Bounds on the spin states of a dimer of edge-sharing t₂g ions with three electrons

The cluster has six orbitals and three electrons, with model parameters in eV:
- ions A and B: orbitals xz, yz and xy at ε = 0, with xy raised by 0.3; U = 5, J = 0.8
Each atom has Σ εᵢnᵢ + U Σ nᵢ↑nᵢ↓, plus Kanamori's (U − 5J/2)nᵢnⱼ − 2J Sᵢ·Sⱼ + J(c†ᵢ↑c†ᵢ↓cⱼ↓cⱼ↑ + h.c.) for each pair of its orbitals. The hopping −t Σσ (c†ᵢσ cⱼσ + h.c.) has t = 0.8 for A(xy)–B(xy); t = −0.2 for A(xz)–B(yz) and A(yz)–B(xz).

E(S) is this finite model's lowest energy with total spin S, measured from 2.6 eV, the rounded minimum without hopping. Which spin is lowest, and how much of the Hilbert space does a proof need?

Bounds are rounded outwards (lower ones down, upper ones up, after a tiny safety margin that can shift even round values). Unless stated otherwise, differences and percentages come from the printed numbers, and those marked ≤ are rounded up.

Write n(s) for an atom with n electrons and spin s. The atomic multiplets used below are
- A and B: 0(0) at 0; 1(1/2) at 0 and 0.3; 2(1) at 2.6 and 2.9; 2(0) at 4.2, 4.5, 4.564 and 6.836; 3(3/2) at 8.1; 3(1/2) at 10.5 and 12.1

Sort the states of spin S into classes by the multiplet on each atom, merging classes that differ by a symmetry of the bond pattern. If a state's parts have lengths xₖ, then ⟨H⟩ ≥ Σ fₖxₖ² − 2Σ τₖₗxₖxₗ, where fₖ is class k's atomic energy and τₖₗ, for l < k, is the norm of the hopping between two classes. So this comparison matrix's lowest eigenvalue bounds E(S) from below. H also conserves the parity of the electron count in each of {A(xz), B(yz)}, {A(yz), B(xz)} and {A(xy), B(xy)}, so each parity sector can have its own matrix, and E(S) is at least the least of their bounds. Numerically a lowest state lies in (even, even, odd) for S = 1/2 and (odd, odd, odd) for S = 3/2. There the matrix has seven classes for S = 1/2 and three classes for S = 3/2. Hopping within a class lowers f by the amount shown.

class | A B | f | τ to earlier rows, S = 1/2 | τ to earlier rows, S = 3/2 | x² at the bound, S = 3/2 | true weight
1 | 2(1) 1(1/2) | 2.6 + 0.3 − 2.6 = 0.3 | no such state | – | 0.128 | 0.128
2 | 2(1) 1(1/2) | 2.9 − 2.6 = 0.3 | 0.400 within | 0.283 to 1, 0.800 within | 0.864 | 0.864
3 | 2(0) 1(1/2) | 4.2 + 0.3 − 2.6 = 1.9 | 0.245 to 2 | no such state | – | –
4 | 2(0) 1(1/2) | 4.5 − 2.6 = 1.9 | 0.693 to 2, 0.141 to 3, 0.400 within | no such state | – | –
5 | 2(0) 1(1/2) | 2.264 | 0.165 to 2, 0.0955 to 4, 0.435 within | no such state | – | –
6 | 2(0) 1(1/2) | 4.536 | 0.181 to 2, 0.104 to 4, 0.398 to 5, 0.365 within | no such state | – | –
7 | 3(3/2) 0(0) | 5.5 | no such state | 0.800 to 1, 0.283 to 2 | 0.008 | 0.008
8 | 3(1/2) 0(0) | 7.9 | 0.245 to 2, 0.800 to 3, 0.141 to 4 | no such state | – | –
9 | 3(1/2) 0(0) | 9.5 | 0.245 to 2, 0.141 to 4, 0.540 to 5, 0.590 to 6 | no such state | – | –

With their entries unrounded, the matrices' lowest eigenvalues are at least −0.4502 and −0.6360. Next, keep all states below a cut in f. Alone they give an upper bound. Keeping their coupling to the rest, whose own block is replaced by floors from its comparison matrix, gives a lower bound. For S = 3/2 the cuts keep 18, 18 and 20 of 20 states. The last row is a verified diagonalization, and the others took 0.2 s in all.

method | E(1/2) | E(3/2)
classes by charge alone | ≥ −0.478 | ≥ −0.706
classes by multiplet | ≥ −0.541 | ≥ −0.636
classes by multiplet and parity | ≥ −0.506 | ≥ −0.636
cut at 1 eV | [−0.418, −0.144] | [−0.636, −0.589]
cut at 3 eV | [−0.337, −0.319] | [−0.636, −0.589]
cut at 6 eV | [−0.337, −0.319] | [−0.636, −0.635]
all states | [−0.3364, −0.3363] | [−0.6360, −0.6359]

For S = 3/2 the multiplet bound in the sector shown is tight to 10⁻⁶ eV before rounding. Finer classes needn't help: for S = 1/2, splitting the charge classes by multiplet lowers the bound. The ground state is a quartet, and the doublet is 299.5 to 299.7 meV higher. Given its upper bound, the rows down to classes by charge alone already exclude the other spin shown.

With every hopping scaled, the bound by multiplet and parity and a numerical eigenvector give these brackets.

factor | E(1/2) | E(3/2) | width/|E(3/2)|
0.25 | [−0.02865, −0.02849] | [−0.05001, −0.04999] | ≤0.05%
0.5 | [−0.0662, −0.0641] | [−0.15702, −0.15701] | ≤0.01%
1.5 | [−1.091, −0.753] | [−1.13350, −1.13349] | ≤0.01%
2 | [−1.734, −1.384] | [−1.64656, −1.64655] | ≤0.01%